Rydberg blockade on a 10-site patch of the honeycomb lattice, at detuning Δ = 6

10 atoms sit on a triangular grid of spacing 1 (dots are empty):
 .   .   .   1   .
   .   2   3   .
 4   5   .   6   7
   .   8   9   .
 .   .   .  10   .
A radius of 2.3 blockades 29 pairs. No such pair may be doubly excited. In units of half the Rabi frequency, H = −Σ σˣᵢ − Δk on the allowed configurations, where k counts excited atoms and Δ = 6. Bound the lowest energy E₀.

Bounds, including those on Hψ/ψ, ⟨k⟩ and the cliques' levels, are rounded outwards (lower ones down, upper ones up). Widths come from the printed bounds.

Keeping the blockade only inside the cliques {1,3}, {2,4,5,8}, {6,7,9,10} enlarges the space, which can only lower the energy. Each clique is then a superatom whose drive grows as √size, with lowest level −(6 + √(36 + 4×4))/2 > −6.606 and −(6 + √(36 + 4×2))/2 > −6.317, so E₀ ≥ −2×6.606 − 6.317 = −19.529.

Off-diagonal elements are ≤ 0, so E₀ ≥ min Hψ/ψ for any ψ > 0 (Barta). The N(k) configurations with k excitations leave at most F(k) atoms free to be excited. Take ψ = 1.95ᵏ. Then Hψ/ψ (last column) is lowest for an excited set that leaves the most free:
k | N | such a set | its free atoms | F | −k/1.95 − 6k − 1.95F ≥
0 | 1 | {} | {1…10} | 10 | −19.5
1 | 10 | {4} | {1,3,6,7,9,10} | 6 | −18.22
2 | 16 | {1,4} | {9,10} | 2 | −16.93
3 | 4 | {1,4,9} | {} | 0 | −19.54
So this ψ gives E₀ ≥ −19.54. From above, ψ = 7.8ᵏ weights the rows by N×60.84ᵏ ≈ 1, 608, 59,224, 900,798. The unrounded weights give ⟨k⟩ ≥ 2.937, so E₀ ≤ −(6 + 2/7.8)⟨k⟩ ≤ −18.37.

Now let ψ be any function of k. Barta gives E₀ ≥ −19 if every ratio r(k) = ψ(k+1)/ψ(k) has F(k)r(k) ≤ 19 − 6k − k/r(k−1). Rounding each down:
  r(0) = 19/10 → 1.9
  r(1) = (19 − 6 − 1/1.9)/6 → 2.078
  r(2) = (19 − 12 − 2/2.078)/2 → 3.018
and finally 19 − 18 − 3/3.018 ≈ 0.0060 ≥ 0. This is a tridiagonal eigenproblem with squared off-diagonals (k+1)F(k) = 10, 12, 6. Rayleigh's upper bound replaces F(k) by its mean (k+1)N(k+1)/N(k), giving 10, 2²×16/10 ≈ 6.40, 3²×4/16 ≈ 2.25.

Or each excited atom brings its own factor:
atoms | neighbours | factor | true occupation ≈
4 | 4: {2,5,8} | 3.51 | 0.80
1, 10 | 1: {2,3,6,7} | 3.51 | 0.80
7 | 7: {1,3,6,9,10} | 0.35 | <0.0001
5 | 5: {2,3,4,6,8,9} | 2.48 | 0.16
2, 8 | 2: {1,3,4,5,6,8,9} | 0.24 | <0.0001
3, 9 | 3: {1,2,5…9} | 2.48 | 0.16
6 | 6: {1,2,3,5,7,8,9,10} | 0.15 | <0.0001
Of the 31 configurations, none is worse than the first of these three:
  {2,7} excited, none free: −12 − 1/0.24 − 1/0.35 ≥ −19.024
  {1,4,9} excited, none free: −18 − 2/3.51 − 1/2.48 ≥ −18.974
  {1,5,10} excited, none free: −18 − 2/3.51 − 1/2.48 ≥ −18.974
So E₀ ≥ −19.024, against −19.54 with one factor.

Barta's and Rayleigh's bounds, each optimized separately, with parameters counted after symmetry and widths relative to the 0.758082 that driving provably gains below −18:
  ψ(k), from the two tridiagonal eigenvalues (3 parameters): [−18.9947, −18.3849], 80%
  a factor per excited atom (7 parameters): [−18.9722, −18.7368], 31%
  × a function of k (9 parameters): [−18.9156, −18.7370], 24%
  × a factor per free atom (15 parameters): [−18.75844, −18.75806], 0.050%
  × pair factors at distance 2 in the blockade graph (20 parameters): [−18.758084, −18.758082], <0.001%
  eigenvector (all 31 configurations): [−18.758083, −18.758082]

Eigenvectors also give E₀ ≥ −18.0386 at Δ = 5.75 and −19.4799 at 6.25. By concavity in Δ, the ground state's ⟨k⟩ lies between 4(18.758082 − 18.0386) = 2.877928 and 4(19.4799 − 18.758082) = 2.887272. So a measurement finds one of the 4 maximum independent sets with probability ≥ ⟨k⟩ − 2 ≥ 0.877928 (numerically 0.89).